The 6hσ level of CaH²⁰⁺ at R = 0.6 bohr

An electron in ℝ³ has H = −½Δ − 20/r_A − 1/r_B in atomic units, with A and B fixed 0.6 apart. In ξ = (r_A+r_B)/0.6 and η = (r_B−r_A)/0.6, 6hσ has axial angular momentum m = 0, no node in ξ and 5 nodes in η. We enclose the 6hσ eigenvalue E.

Bounds are rounded outwards (lower ones down, upper ones up). Gaps and percentages come from the printed numbers, unless stated otherwise.

At R = 0 the level is the 6h state of charge 21, at −49/8. The levels 1sσ, 2pσ, … differ only in η nodes and never cross. At large R the first 5 go to A's n = 1 to 5, so 6hσ ends at −50/9 on A, with n = 6 and parabolic numbers n₁ = 0, n₂ = 5. The united-atom series −49/8 − (245/3861)R² estimates −6.1478, without proof.

With E = −(50/9)p², 2r_Ar_B(H−E) splits into
X = −∂(ξ²−1)∂ + p²(ξ²−1) − 12.6ξ on ξ > 1 and Y = −∂(1−η²)∂ + p²(1−η²) − 11.4η on |η| < 1.
Let α be X's lowest eigenvalue, and β Y's sixth. Both grow with p, and they cancel at the p of 6hσ. So any p and λ with α ≥ λ ≥ −β prove E ≥ −(50/9)p², and the reverse inequalities prove the reverse.

For a lower bound take p = 1.06 and λ = −31, and put ν = 12.6/2p = 315/53 and x = 2.12(ξ−1). Expand in Laguerre functions, f = e^(−x/2) Σ cₖLₖ(x). X is the diagonal 4.24(k+1/2) − ν(ν−1) − 12.6, plus D†D with D = x d/dx + x/2 − 262/53. D†D is a sum of squares that link neighbouring k. Dropping the squares that reach k ≥ 4 can only lower X + 31. It leaves a diagonal tail ≥ 8.09 and this form, exact in the proof and rounded here:
−8.861c₀² − 4.621c₁² − 0.3806c₂² + 3.859c₃² + (4.943c₀ + c₁)² + (3.943c₁ + 2c₂)² + (2.943c₂ + 3c₃)².
Gaussian elimination, here and below on the exact form, gives the pivots 15.6 (c₀), 10.4 (c₁), 6.28 (c₂), 0.443 (c₃). Each negative one counts an eigenvalue under λ, and with no negative pivot, α ≥ −31.

On series Σ (2l+1)uₗPₗ(η) of Legendre polynomials, Y − 31 has the form Σ [(2l+1)(l²+l−42.4)uₗ² + 11.4(l+1)(uₗ−uₗ₊₁)² + 1.1236(l+1)(l+2)(uₗ−uₗ₊₂)²/(2l+3)]. Dropping the squares that reach l ≥ 9 leaves a tail ≥ 47.6 and this symmetric 9×9 band matrix:
l | diagonal | to l+1 | to l+2 | pivot
0 | −30.25 | −11.4 | −0.7491 | −30.3
1 | −85.65 | −22.8 | −1.348 | −81.4
2 | −122.3 | −34.2 | −1.926 | −116
3 | −129.2 | −45.6 | −2.497 | −119
4 | −94.01 | −57 | −3.064 | −77.0
5 | −4.873 | −68.4 | −3.630 | 36.0
6 | 150.3 | −79.8 | −4.195 | 28.8
7 | 378.6 | −91.2 | – | 118
8 | 598.6 | – | – | 507
With 5 negative pivots, β ≥ 31 and E ≥ −(50/9)(1.06)² ≥ −6.25.

For an upper bound keep every square, but set the coefficients with k ≥ 4 or l ≥ 9 to zero, which can only raise α and β. At p = 1.04, λ = −31.2 and ν = 315/52, X + 31.2 gives
−9.958c₀² − 5.798c₁² − 1.638c₂² + 2.522c₃² + (5.058c₀ + c₁)² + (4.058c₁ + 2c₂)² + (3.058c₂ + 3c₃)² + (2.058c₃)²,
which is about −0.82 at (c₀, c₁, c₂, c₃) = (1, −3, 4, −2), so α < −31.2. Y − 31.2 gives Σ [(2l+1)(l²+l−42.6)uₗ² + 11.4(l+1)(uₗ−uₗ₊₁)² + 1.0816(l+1)(l+2)(uₗ−uₗ₊₂)²/(2l+3)]:
l | diagonal | to l+1 | to l+2 | pivot
0 | −30.48 | −11.4 | −0.7211 | −30.5
1 | −86.30 | −22.8 | −1.298 | −82.0
2 | −123.4 | −34.2 | −1.854 | −117
3 | −130.7 | −45.6 | −2.404 | −121
4 | −96.00 | −57 | −2.950 | −79.2
5 | −7.302 | −68.4 | −3.494 | 32.5
6 | 147.4 | −79.8 | −4.038 | 12.2
7 | 380.1 | −91.2 | – | −238
8 | 702.8 | – | – | 762
With 6 negative pivots, β < 31.2 and E < −6.00.

Keeping N Laguerre and L Legendre terms, and tuning p, gives these bounds on E. The spreads are the distances between the two bounds on α, and on β, at the true p.
N | L | α spread | β spread | lower | upper | gap/(−E) | time
0 | 0 | – | – | −16.9 | none | – | 5 ms
2 | 7 | 14 | 2 | −7.50 | −3.36 | 67% | 8 ms
3 | 9 | 5 | 0.006 | −6.51 | −5.39 | 18% | 8 ms
4 | 9 | 0.8 | 0.006 | −6.21 | −6.05 | 2.6% | 7 ms
5 | 9 | 0.02 | 0.006 | −6.1513 | −6.1460 | 0.086% | 8 ms
6 | 11 | 5×10⁻⁸ | 2×10⁻⁶ | −6.14888768 | −6.14888731 | 6.0×10⁻⁶% | 7 ms
The first row, with no squares, solves 2p + 6.3/p − 39.69/p² = −6. With long cuts but one whole group of squares omitted, the bound is −9.99 without 11.4(1−η) (62% too low), −8.39 without D†D (36% too low) and −6.26 without p²(1−η²) (1.8% too low). The estimate −6.1478 was 0.018% too high.

Uncertified, the eigenfunctions of X and Y for 6hσ have ⟨ξ⟩ = 5.203, ⟨ξ²⟩ = 29.50, ⟨η⟩ = −0.099 and ⟨η²⟩ = 0.510. So ⟨1/r_A⟩ = (10/3)(5.203 − 0.099)/(29.50 − 0.510) = 0.587, ⟨1/r_B⟩ = (10/3)(5.203 + 0.099)/(29.50 − 0.510) = 0.610. Their unrounded values give ⟨−½Δ⟩ = 6.20 and, by the virial theorem, dE/dR = −0.083.

Changing the number of η nodes from 5, cuts that reach a gap of 0.01% before rounding give:
level | ξ, η nodes | p | N | L | E
1sσ | 0, 0 | 6.0 | 2 | 10 | [−201.68, −201.66]
2pσ | 0, 1 | 3.1 | 2 | 9 | [−52.170, −52.167]
3dσ | 0, 2 | 2.1 | 3 | 9 | [−25.336, −25.335]
4fσ | 0, 3 | 1.6 | 4 | 9 | [−14.235, −14.234]
5gσ | 0, 4 | 1.3 | 5 | 9 | [−8.9032, −8.9029]
6hσ | 0, 5 | 1.1 | 6 | 10 | [−6.1490, −6.1488]
7iσ | 0, 6 | 0.90 | 7 | 10 | [−4.5091, −4.5088]